Casimir bounds for Cu₁₂ as a polyhedron of 16 triangles and 1 hexagon

All 12 sites are Cu²⁺ (s = 1/2). H = Σ J Sᵢ·Sⱼ over 27 bonds (model values, cm⁻¹):
J = 100 on the path 1–2–…–12, 1–4, 1–11, 2–4, 2–11, 3–7, 3–8, 3–11, 4–6, 4–7, 5–9, 6–9, 7–9, 8–10, 8–11, 9–12, 10–12
Bound E₀, the lowest of its 4096 energies, by splitting H into solvable pieces.

Bounds are rounded outwards (lower ones down, upper ones up). Gaps, the slack and its shares come from the printed numbers.

If H is a sum of pieces, E₀ is at least the sum of their lowest eigenvalues. S(A) sums the spins on the sites A, so S(A)² = Σ s(s+1) + 2Σ Sᵢ·Sⱼ. Two such spins of sizes a and b, coupled to c (written a ⊗ b → c), have S(A)·S(B) = [c(c+1) − a(a+1) − b(b+1)]/2. Images are under the 6 symmetries generated by (4 11)(5 12)(6 10)(7 8) and (1 5)(2 6)(3 7)(9 11).

Minimizing each bond, E₀ ≥ −27×100×(1/2)×(1/2 + 1) = −2025. That would need S₄·S(1,2,3,5,6,7) = −6×0.75 = −4.5, below its minimum −2.

A star is a site with some of its neighbours. A linear program shares the couplings among stars:
  50 S₄·S(1,2,3,5,6,7) ≥ −50×(1/2)×(3 + 1) = −100; likewise S₉·S(5,6,7,8,10,12) and S₁₁·S(1,2,3,8,10,12)
  50 S₃·S(2,4,7,8,11) ≥ −50×(1/2)×(5/2 + 1) = −87.5; likewise S₇·S(3,4,6,8,9) and S₈·S(3,7,9,10,11)
  50 S₂·S(1,3,4,11) ≥ −50×(1/2)×(2 + 1) = −75; likewise S₆·S(4,5,7,9) and S₁₀·S(8,9,11,12)
  50 S₁·S(2,4,11) ≥ −50×(1/2)×(3/2 + 1) = −62.5; likewise S₅·S(4,6,9) and S₁₂·S(9,10,11)
Pairs in several pieces get their full J: 2×50 = 100 on 1–2, 1–4, 2–3, 2–4, 3–4, 3–7 (and pairs equivalent by symmetry). So E₀ ≥ −3×100 − 3×87.5 − 3×75 − 3×62.5 = −975. No weights do better: ⟨Sᵢ·Sⱼ⟩ = −0.75 on 1–2; −0.25 on 1–4, 2–3, 2–4, 3–7; −0.5 on 3–4 (and images) obeys all such inequalities at this energy. But it makes S(1,2,4)² = 2.25 + 2×(−0.75 − 2×0.25) = −0.25, below its minimum 0.75.

Adding triangles:
  50 S₄·S(1,3,5,7) ≥ −50×(1/2)×(2 + 1) = −75; likewise S₉·S(5,7,8,12) and S₁₁·S(1,3,8,12)
  25 S(1,2,4)² ≥ 25×(1/2)×(3/2) = 18.75; likewise S(1,2,11)², S(4,5,6)², S(5,6,9)², S(9,10,12)² and S(10,11,12)²
  25 S(2,3,4)² ≥ 25×(1/2)×(3/2) = 18.75; likewise S(2,3,11)², S(4,6,7)², S(6,7,9)², S(8,9,10)² and S(8,10,11)²
  50 S(3,7,8)² ≥ 50×(1/2)×(3/2) = 37.5
Pairs in several pieces get their full J: 2×50 = 100 on 1–2, 1–4, 2–3, 2–4, 3–4 (and pairs equivalent by symmetry). Subtract the squares' s(s+1) terms, 1050×0.75 = 787.5. So E₀ ≥ −3×75 + 6×18.75 + 6×18.75 + 37.5 − 787.5 = −750. Bicliques such as S(1,3)·S(2,4,11) gain nothing.

S(A)², S(B)² and S(A)·S(B) commute, so mixed pieces are solvable too, bonded or not:
  50 S(1,2,3,4,11)² ≥ 50×(1/2)×(3/2) = 37.5; likewise S(4,5,6,7,9)² and S(8…12)²
  50 S(3,7,8)² ≥ 50×(1/2)×(3/2) = 37.5
  −50 S(4,9,11)² ≥ −50×(3/2)×(5/2) = −187.5
  −100 S₁·S₃ ≥ −100×(1/2)×(1/2) = −25; likewise S₅·S₇ and S₈·S₁₂
Pairs in several pieces get their full J: 100 − 100 = 0 on 1–3, 4–9 (and pairs equivalent by symmetry). Subtract the squares' s(s+1) terms, 750×0.75 = 562.5. So E₀ ≥ 3×37.5 + 37.5 − 187.5 − 3×25 − 562.5 = −675.

Any state's mean energy bounds E₀ from above. A collinear state with 3, 4, 9, 11 down frustrates 1–2, 3–4, 3–11, 5–6, 6–7, 7–8, 8–10, 10–12 and gives −19×25 + 8×25 = −275. In a coupled state Sᵢ acts as gᵢS(A) (projection theorem), with g = 1 at first. Joining A to B adds the energy K times the product S(A)·S(B), where K = Σ J gᵢgⱼ over the bonds between them:
  Align S(1,3) to 1: g = 1/2.
  Align S(5,7) to 1: g = 1/2.
  Align S(8,12) to 1: g = 1/2.
  Align S(9,11) to 1: g = 1/2.
  S(5,7) with S₆, 1 ⊗ 1/2 → 1/2: product (0.75 − 2 − 0.75)/2 = −1, K = 2×100×(1/2) = 100, energy −100; g scales by (2 − 1)/0.75 = 4/3 and −1/3.
  S(1,3) with S₂, 1 ⊗ 1/2 → 1/2: product (0.75 − 2 − 0.75)/2 = −1, K = 2×100×(1/2) = 100, energy −100; g scales by (2 − 1)/0.75 = 4/3 and −1/3.
  S(1,2,3) with S(5,6,7), 1/2 ⊗ 1/2 → 1: product (2 − 0.75 − 0.75)/2 = 0.25, K = 100×(2/3)×(2/3) = 400/9, energy 100/9; g scales by 1/2 and 1/2.
  S(8,12) with S(9,11), 1 ⊗ 1 → 1: product (2 − 2 − 2)/2 = −1, K = 4×100×(1/2)×(1/2) = 100, energy −100; g scales by 1/2 and 1/2.
  S(1,2,3,5,6,7) with S₄, 1 ⊗ 1/2 → 1/2: product (0.75 − 2 − 0.75)/2 = −1, K = 4×100×(1/3) + 2×100×(−1/6) = 100, energy −100; g scales by (2 − 1)/0.75 = 4/3 and −1/3.
  S(8,9,11,12) with S₁₀, 1 ⊗ 1/2 → 1/2: product (0.75 − 2 − 0.75)/2 = −1, K = 4×100×(1/4) = 100, energy −100; g scales by (2 − 1)/0.75 = 4/3 and −1/3.
  S(1…7) with S(8…12), 1/2 ⊗ 1/2 → 0: product (0 − 0.75 − 0.75)/2 = −0.75, K = 6×100×(1/3)×(4/9) + 2×100×(−2/9)×(1/3) = 2000/27, energy −500/9.
So E₀ ≤ −5×100 + 100/9 − 500/9 = −4900/9, with S = 0.

method | certified E₀ | relative gap to −589.14
27 bonds | ≥ −2025.00 | 244%
+ 294 stars | ≥ −975.00 | 65%
+ 16 triangles | ≥ −750.00 | 27%
+ 30 bicliques | ≥ −750.00 | 27%
8 pieces as above | ≥ −675.00 | 15%
best mixed pieces found on pairs, ≤ 6 connected sites, stars or bicliques (0.2 s) | ≥ −664.97 | 13%
SDP, ⟨O†O⟩ ≥ 0 for O linear in the spins (16 moments, <0.1 s) | ≥ −999.02 | 70%
SDP, O quadratic (286 moments, 0.2 s) | ≥ −603.19 | 2.4%
collinear | ≤ −275.00 | 53%
coupled | ≤ −544.44 | 7.6%
diagonalization (blocks ≤ 297, <0.1 s) | −589.15 to −589.14 | 0

Uncertified ⟨Sᵢ·Sⱼ⟩, averaged over images, in the ground state (coupled state in brackets): −0.351 (−0.417) on 1–2, −0.329 (−0.231) on 1–4, −0.515 (−0.417) on 2–3, 0.012 (−0.009) on 2–4, −0.161 (−0.231) on 3–4, −0.142 (−0.037) on 3–7. The last split's slack, −589.14 + 675 = 85.86, divides among its pieces by how far their means in that state (from unrounded correlations) exceed their minima:
piece | mean | minimum | share with images
50 S(3,7,8)² | 70 | 37.5 | 38%
50 S(1,2,3,4,11)² | 45.6 | 37.5 | 28%
−50 S(4,9,11)² | −169.4 | −187.5 | 21%
−100 S₁·S₃ | −21.3 | −25 | 13%

Diagonalization finds S = 0 for the ground state. It puts other total spins, led by 1, above −550.20, so at least 38.94 cm⁻¹ higher.